One- and two-photon Jaynes–Cummings model with a Stark term: sixth level of a sector

A doublet (σz = ±1, σ₊ = σ₋† = |↑⟩⟨↓|) couples to an untruncated oscillator a. In units of a's quantum,
H = a†a + 1.5σz + 0.25σz a†a + 0.1(a²σ₊ + a†²σ₋) + 0.4(aσ₊ + a†σ₋).
Enclose the sixth-lowest eigenvalue E among the states that H connects to |1,↓⟩ (one quantum).

Bounds are rounded outwards (lower ones down, upper ones up). Gaps and percentage errors come from the printed numbers.

a²σ₊ annihilates |1,↓⟩, and aσ₊ and a†²σ₋ alternately generate |1,↓⟩, |0,↑⟩, |2,↓⟩, |1,↑⟩, |3,↓⟩, …. In this chain d(n) = ⟨n|H|n⟩ and β(n) = ⟨n−1|H|n⟩², counting sites from 0.
|j+1,↓⟩: d(2j) = (j+1) − 1.5 − 0.25(j+1) = 0.75j − 0.75, β(2j) = 0.01j(j+1).
|j,↑⟩: d(2j+1) = j + 1.5 + 0.25j = 1.25j + 1.5, β(2j+1) = 0.16(j+1).
Thus d = −0.75, 1.5, 0, 2.75, 0.75, 4, 1.5, 5.25, … and β = 0, 0.16, 0.02, 0.32, 0.06, 0.48, 0.12, 0.64, ….

For any weight q > 0, a link can lower the energy by at most qψ(n)² + (β/q)ψ(n−1)², by a completed square. So H ≥ diag R, with R(n) = d(n) − q(n) − β(n+1)/q(n+1) and q(0) = 0. For the tail, q(2j) = 0.125(j+1) and q(2j+1) = 0.8(j+1) give, for n ≥ 1,
R(2j) = 0.75j − 0.75 − 0.125(j+1) − 0.2 = 0.625j − 1.075,
R(2j+1) = 1.25j + 1.5 − 0.8(j+1) − 0.08(j+1) = 0.37j + 0.62.
Beyond site 11, R(n) ≥ R(12) = 2.675 ≥ x = 2.009, so there the pivots of H − x, eliminated inwards by p(n) = d(n) − x − β(n+1)/p(n+1), are at least q(n). From q(12) = 0.875, rounding down:
p(11): 5.741 − 0.42/0.875 → 5.261
p(10): 0.991 − 0.96/5.261 → 0.808
p(9): 4.491 − 0.3/0.808 → 4.119
p(8): 0.241 − 0.8/4.119 → 0.046
p(7): 3.241 − 0.2/0.046 → −1.107
p(6): −0.509 + 0.64/1.107 → 0.069
p(5): 1.991 − 0.12/0.069 → 0.251
p(4): −1.259 − 0.48/0.251 → −3.172
p(3): 0.741 + 0.06/3.172 → 0.759
p(2): −2.009 − 0.32/0.759 → −2.431
p(1): −0.509 + 0.02/2.431 → −0.501
p(0): −2.759 + 0.16/0.501 → −2.44
With five negative pivots, Sylvester's law of inertia allows at most five levels below x, so E ≥ 2.009.

Cutting the chain after site 11 can only raise each level (Ritz). At x = 2.012, rounding up:
p(11): 5.738 → 5.738
p(10): 0.988 − 0.96/5.738 → 0.821
p(9): 4.488 − 0.3/0.821 → 4.123
p(8): 0.238 − 0.8/4.123 → 0.044
p(7): 3.238 − 0.2/0.044 → −1.307
p(6): −0.512 + 0.64/1.307 → −0.022
p(5): 1.988 + 0.12/0.022 → 7.443
p(4): −1.262 − 0.48/7.443 → −1.326
p(3): 0.738 + 0.06/1.326 → 0.784
p(2): −2.012 − 0.32/0.784 → −2.42
p(1): −0.512 + 0.02/2.42 → −0.503
p(0): −2.762 + 0.16/0.503 → −2.443
Six are negative, so E < 2.012.

Likewise, with more digits and enough sites to converge, for levels 1 to 7:
level | uncoupled | lower | upper
1 | −0.75 | −0.8198 | −0.8197
2 | 0 | −0.1251 | −0.1250
3 | 0.75 | 0.5807 | 0.5808
4 | 1.5 | 1.2933 | 1.2934
5 | 1.5 | 1.5795 | 1.5796
6 | 2.25 | 2.0102 | 2.0103
7 | 2.75 | 2.7300 | 2.7301
Levels 4 and 5 stay at least 0.286 apart.

Levels 5 to 7 have the mean spacing D ≈ 0.575. Each row is a separate certificate, whose pivots keep more digits than the worked ones.
last site kept | lower (pivots) | upper (chain cut there) | gap/D | time
5 | 0.80 (tail) | 4.15 | 5.8 | 4 ms
6 | 1.42 (tail) | 2.89 | 2.6 | 3 ms
8 | 2.00 | 2.20 | 0.35 | 4 ms
10 | 2.0097 | 2.0131 | 0.0059 | 4 ms
12 | 2.010225 | 2.010245 | 3.5e-5 | 4 ms
14 | 2.010229021 | 2.010229073 | 9.0e-8 | 4 ms
(tail): set by the least R further out.

The uncertified eigenvector's largest weights are 90.8% on |5,↓⟩ and 4.3% on |4,↑⟩, with ⟨a†a⟩ ≈ 4.94 and ⟨σz⟩ ≈ −0.893. Second-order perturbation theory about site 8 gives 2.25 − 0.2/3 − 0.8/4.25 ≈ 1.995, which is too low by 2.6% of D.